Intensity-dependent Rabi model: lowest level of a sector

A doublet (σz = ±1, σ₊ = σ₋† = |↑⟩⟨↓|) couples to an untruncated oscillator a. In units of a's quantum,
H = a†a + 0.1σz + 0.4(a√(a†a) + √(a†a)a†)(σ₊ + σ₋).
Enclose the lowest energy E among the states that H connects to |0,↑⟩ (no quanta).

Bounds are rounded outwards (lower ones down, upper ones up). Gaps, misses and percentage errors come from the printed numbers.

a√(a†a)σ₋ annihilates |0,↑⟩, and √(a†a)a†σ₋ and √(a†a)a†σ₊ alternately generate |0,↑⟩, |1,↓⟩, |2,↑⟩, |3,↓⟩, |4,↑⟩, …. In this chain d(n) = ⟨n|H|n⟩ and β(n) = ⟨n−1|H|n⟩², counting sites from 0.
|2j,↑⟩: d(2j) = 2j + 0.1, β(2j) = 0.16(2j)².
|2j+1,↓⟩: d(2j+1) = (2j+1) − 0.1 = 2j + 0.9, β(2j+1) = 0.16(2j+1)².
Thus d = 0.1, 0.9, 2.1, 2.9, 4.1, 4.9, 6.1, 6.9, … and β = 0, 0.16, 0.64, 1.44, 2.56, 4, 5.76, 7.84, ….

For any weight q > 0, a link can lower the energy by at most qψ(n)² + (β/q)ψ(n−1)², by a completed square. So H ≥ diag R, with R(n) = d(n) − q(n) − β(n+1)/q(n+1) and q(0) = 0. The weights q(2j) = 0.64(2j) and q(2j+1) = 0.5(2j+1) give
R(2j) = 2j + 0.1 − 0.64(2j) − 0.32(2j+1) = 0.08j − 0.22,
R(2j+1) = 2j + 0.9 − 0.5(2j+1) − 0.25(2j+2) = 0.5j − 0.1.
So R = −0.22, −0.1, −0.14, 0.4, −0.06, … and E ≥ R(0) = −0.22.

Now keep sites 0 to 7 exact. For the tail, q(2j) = 0.64(2j) and q(2j+1) = 0.64(2j+1) give
R(2j) = 2j + 0.1 − 0.64(2j) − 0.25(2j+1) = 0.22j − 0.15,
R(2j+1) = 2j + 0.9 − 0.64(2j+1) − 0.25(2j+2) = 0.22j − 0.24.
Beyond site 7, R(n) ≥ R(9) = 0.64 ≥ x = −0.1469, so there the pivots of H − x, eliminated inwards by p(n) = d(n) − x − β(n+1)/p(n+1), are at least q(n). From q(8) = 5.12, rounding down:
p(7): 7.0469 − 10.24/5.12 → 5.0469
p(6): 6.2469 − 7.84/5.0469 → 4.6934
p(5): 5.0469 − 5.76/4.6934 → 3.8196
p(4): 4.2469 − 4/3.8196 → 3.1996
p(3): 3.0469 − 2.56/3.1996 → 2.2467
p(2): 2.2469 − 1.44/2.2467 → 1.6059
p(1): 1.0469 − 0.64/1.6059 → 0.6483
p(0): 0.2469 − 0.16/0.6483 → 0.0001
All are positive, so E ≥ −0.1469. The state ψ = (100, −62, 31, −16, 8, −4, 2, −1) has Σψ² = 15146 and Σdψ² = 1000 + 3459.6 + 2018.1 + 742.4 + 262.4 + 78.4 + 24.4 + 6.9 = 7592.2, and the links subtract 2(6200√0.16 + 1922√0.64 + 496√1.44 + 128√2.56 + 32√4 + 8√5.76 + 2√7.84) ≥ 9812.8, so ⟨H⟩ ≤ (7592.2 − 9812.8)/15146 ≤ −0.1466.

The coupling lowers the level by S = d(0) − E ≈ 0.247. Each row is a separate certificate, whose pivots keep more digits than the worked ones.
last site kept | lower (pivots) | upper (chain cut there) | gap/S | time
1 | −0.18 | −0.06 | 0.49 | 3 ms
3 | −0.151 | −0.137 | 0.057 | 4 ms
5 | −0.1472 | −0.1457 | 0.0061 | 4 ms
7 | −0.14681 | −0.14668 | 5.3e-4 | 3 ms
10 | −0.1467753 | −0.1467725 | 1.1e-5 | 4 ms
13 | −0.146774579 | −0.146774518 | 2.5e-7 | 4 ms

The bound −0.22 misses by 30% of S, of which 66% is ⟨R⟩ − R(0) and 34% the dropped squares. Uncertified, ⟨a†a⟩ ≈ 0.456 and ⟨σz⟩ ≈ 0.458.

Second-order perturbation theory about site 0 gives 0.1 − 0.16/0.8 ≈ −0.100, which is too high by 19% of S. Fourth order adds (0.16/0.8²)(0.16/0.8 − 0.64/2) ≈ −0.030, and the sum, −0.130, is too high by 6.8% of S. Without the even links (rotating-wave approximation) the lowest level is in the pair |0,↑⟩, |1,↓⟩, at 0.5 − √(0.4² + 0.16) ≈ −0.0657, which is too high by 33% of S.